A particle in a floor plan of 16 rectangles

· A · · · · ·
· B C D · · ·
· E F G H I ·
J K L M N O P

The columns are 1, 2, 1, 2, 2, 1 and 1 wide, and the rows, from the top, 2, 2, 2 and 3 high. Bound the lowest eigenvalue λ of the continuum −∇² in the lettered region, with ψ = 0 on its walls. Is the five-point finite-difference eigenvalue a bound here?

Bounds are rounded outwards (lower ones down, upper ones up). Gaps and percentages come from the printed bounds.

Enlarging the region lowers λ, so the enclosing 10×9 box gives λ ≥ π²(1/100 + 1/81) ≥ 0.2205. Rounding it into a disc of the same area 60 also lowers it (Faber–Krahn), so λ ≥ 2.4048²π/60 ≥ 0.3028. Along a wall-to-wall chord of length ℓ, the kinetic energy is at least π²/ℓ² per unit probability. Summed over the axis-parallel chords through a point, 1/ℓ² is 1/100 + 1/81 = 181/8100 in K; 1/81 + 1/64 = 145/5184 in E; 1/100 + 1/49 = 149/4900 in L and M; 1/64 + 1/49 = 113/3136 in F and G; 1/100 + 1/25 = 1/20 in N and O; 1/81 + 1/25 = 106/2025 in B; and no less in A, C, D, H, I, J and P. So λ ≥ 181π²/8100 ≥ 0.2205.

The inscribed 8×5 rectangle EFGHIKLMNO gives λ ≤ 89π²/1600 ≤ 0.5490. A better trial state mixes the normalized ground states of three rectangles, each extended by zero: u₁ on EFGHIKLMNO (8×5, level 0.5490), u₂ on BCDEFGKLM (5×7, level 0.5963) and u₃ on JKLMNOP (10×3, level 1.196). Where they overlap, (∫uᵢuⱼ, ∫∇uᵢ·∇uⱼ) is (0.655, 0.234) for u₁u₂; (0.716, 0.354) for u₁u₃; (0.376, 0.113) for u₂u₃. These are rounded to the safe side, and ψ = 10u₁ + 8u₂ + u₃ has ∫ψ² ≥ 290.136 and ∫|∇ψ|² ≤ 140.5872, so λ ≤ 0.4846.

Hersch's method gives each shared edge its own number p, and adds p∫ψ² over that edge to the energy on one side and −p∫ψ² on the other, which changes nothing in total. Each rectangle then separates into intervals with these Robin coefficients at their ends (∞ at walls), and λ is at least the lowest rectangle's level. The table gives each interval's two coefficients and its ground state, with rounded constants and coordinates measured within the rectangle, and adds up the exact levels, each rounded down.

rectangle | x ends: ground state | y ends: ground state | level ≥
A | (∞, ∞): sin(πx/2) | (−1.44, ∞): sinh(1.43(2−y)) | 2.467 − 2.047 = 0.420
B | (∞, −0.22): sin(0.613x) | (−0.35, 1.44): sin(0.154(2−y) + 0.11) | 0.375 + 0.023 = 0.398
C | (0.22, 0): cos(0.453(1−x)) | (−0.36, ∞): sin(0.446(2−y)) | 0.204 + 0.198 = 0.402
D | (0, ∞): cos(πx/4) | (−0.63, ∞): sinh(0.453(2−y)) | 0.616 − 0.206 = 0.410
E | (∞, −0.29): sin(0.538x) | (−0.05, 0.35): cos(0.331y + 0.15) | 0.289 + 0.109 = 0.398
F | (0.29, −0.03): cos(0.481x − 0.54) | (0.04, 0.36): cos(0.409y − 0.097) | 0.230 + 0.167 = 0.397
G | (0.03, 0.42): cos(0.425x − 0.070) | (0, 0.63): cos(0.467y) | 0.180 + 0.217 = 0.397
H | (−0.42, 0.84): sinh(0.335(2−x) + 0.42) | (−0.1, ∞): sin(0.716(2−y)) | −0.113 + 0.512 = 0.399
I | (−0.84, ∞): sin(0.682(1−x)) | (−0.54, ∞): sinh(0.247(2−y)) | 0.464 − 0.061 = 0.403
J | (∞, −1.22): sinh(0.831x) | (∞, ∞): sin(πy/3) | −0.690 + 1.096 = 0.406
K | (1.22, −0.26): sin(0.313x + 0.25) | (∞, 0.05): sin(0.554y) | 0.098 + 0.306 = 0.404
L | (0.26, −0.07): cos(0.402x − 0.57) | (∞, −0.04): sin(0.497y) | 0.161 + 0.246 = 0.407
M | (0.07, 0.2): cos(0.354x − 0.20) | (∞, 0): sin(πy/6) | 0.125 + 0.274 = 0.399
N | (−0.2, 0.62): sin(0.259(2−x) + 0.40) | (∞, 0.1): sin(0.580y) | 0.066 + 0.336 = 0.402
O | (−0.62, 1.22): sinh(0.361(1−x) + 0.31) | (∞, 0.54): sin(0.735y) | −0.131 + 0.539 = 0.408
P | (−1.22, ∞): sinh(0.831(1−x)) | (∞, ∞): sin(πy/3) | −0.690 + 1.096 = 0.406

Hence λ ≥ 0.397, set by F and G. Subdividing tightens this. Each row below uses the optimal p on its grid for the lower bound, and Rayleigh–Ritz with piecewise biquadratic functions for the upper one. Graded parts grow as 1:3:5:… from both ends.

parts per side | numbers p | functions | lower | upper | gap/upper | time
1 | 21 | 43 | 0.401 | 0.427 | 6.1% | 5 ms
2 equal | 106 | 213 | 0.410 | 0.423 | 3.1% | 20 ms
4 equal | 468 | 937 | 0.4154 | 0.4212 | 1.4% | 30 ms
8 equal | 1960 | 3921 | 0.4182 | 0.4208 | 0.62% | 0.1 s
8 graded | 1960 | 3921 | 0.4192 | 0.4206 | 0.33% | 0.1 s
16 graded | 8016 | 16033 | 0.42012 | 0.42050 | 0.090% | 0.9 s

The certificate's 0.397 closes 80% of the gap between Faber–Krahn's 0.3028 and the upper bound 0.42050.

On a box, the five-point Laplacian always underestimates λ. On this region it gives, in floating point:

spacing | inner points | eigenvalue | verdict
1/2 | 203 | 0.42486 | too high
1/3 | 484 | 0.42336 | too high
1/4 | 885 | 0.42257 | too high
1/6 | 2047 | 0.42177 | too high
1/8 | 3689 | 0.42139 | too high
1/12 | 8413 | 0.42103 | too high

So it is not a lower bound here.